Free energy of the Potts lattice gas on the square lattice

The infinite square lattice has a site at each integer (x,y). Bonds join sites that differ by (1,0) or (0,1). Each site is empty (0, with n = 0) or holds a particle a, b or c (n = 1). sᵢⱼ is 1 for two particles of the same species and otherwise 0. The Boltzmann weight has a factor (1/4)^sᵢⱼ for each bond. Bound κ = lim Z^(1/N), where Z sums these weights on a rectangle of N sites with free boundaries. The free energy per site is −kT ln κ.

Bounds are rounded outwards (lower ones down, upper ones up), and the gaps between them come from the printed numbers.

Let λₙ and μₙ be the growth factors of Z per row on an open strip and on a cylinder, with rows of n sites. Building Z column by column instead uses a matrix S that is symmetric, because the weights are mirror symmetric. Rayleigh's principle for S, with half of a strip as trial vector, gives κ^(n−m) ≥ λₙ/λₘ for odd m < n, and tr Sⁿ gives κⁿ ≤ μₙ for even n (Calkin–Wilf).

Each growth factor is the top eigenvalue of a transfer matrix T. Rows equivalent under spatial symmetry, exchanging b with c or exchanging a with b form one class. Entry (i, j) sums the weights of all rows of class j that can follow one of class i.

Strip of 1, on 0, a: 4T = [4 12; 4 9], so λ₁ = (13 + √217)/8 ≈ 3.4664.
Strip of 2, on 00, 0a, aa, ab: 64T = [64 384 48 384; 64 336 36 288; 64 288 33 192; 64 288 24 228] maps (37, 31, 25, 26) to (25456, 21172, 17113, 17824), so 21172/31 ≤ 64λ₂ ≤ 25456/37. Numerically, λ₂ ≈ 10.696.
Cylinder of 2, joined both ways round, on 00, 0a, aa, ab: 256T = [256 1536 48 1536; 256 1344 36 1152; 256 1152 33 768; 256 1152 24 912] maps (55, 46, 37, 39) to (146416, 122164, 98245, 103528), so 103528/39 ≤ 256μ₂ ≤ 146416/55. Numerically, μ₂ ≈ 10.375.

Each eigenvalue lies between a Rayleigh quotient and the largest ratio (Tv)ᵢ/vᵢ of a positive vector (Collatz–Wielandt), and what follows uses those enclosures unrounded, or the exact values. The table takes the best m, and gives the least gap so far in ln κ over the estimated entropy, Δ ≈ 1.23 per site. The time at n = 5 includes finding μ₅.
n | m | κ ≥ | κ ≤ | gap/Δ | time
2 | 1 | 3.0855 | 3.2211 | 3.5% | <0.01 s
3 | 1 | 3.0950 | – | 3.2% | <0.01 s
4 | 3 | 3.1035 | 3.1065 | 0.079% | <0.01 s
5 | 3 | 3.1036 | – | 0.076% | 0.03 s
6 | 5 | 3.10362 | 3.10375 | 0.0034% | 0.1 s
7 | 5 | 3.10362 | – | 0.0034% | 0.1 s
8 | 7 | 3.1036284 | 3.1036339 | 0.00014% | 2 s
9 | 7 | 3.1036284 | – | 0.00014% | 2 s

Parity matters here: λ₃/λ₂ = 3.10460 exceeds κ and μ₃^(1/3) = 3.087 is below κ.

Altogether 3.1036284 ≤ κ ≤ 3.1036339, so 1.1325718 ≤ ln κ ≤ 1.1325737. With all weights raised to the powers 1 ∓ 0.005, μ₈ gives κ ≤ 3.1051969 and κ ≤ 3.1020841. As ln κ is convex in that power, chords to κ ≥ 3.1036284 bound its slope, the mean log weight per site: −0.1011 ≤ ⟨ln w⟩ ≤ −0.0995. So the entropy has 1.2320 ≤ ln κ − ⟨ln w⟩ ≤ 1.2337.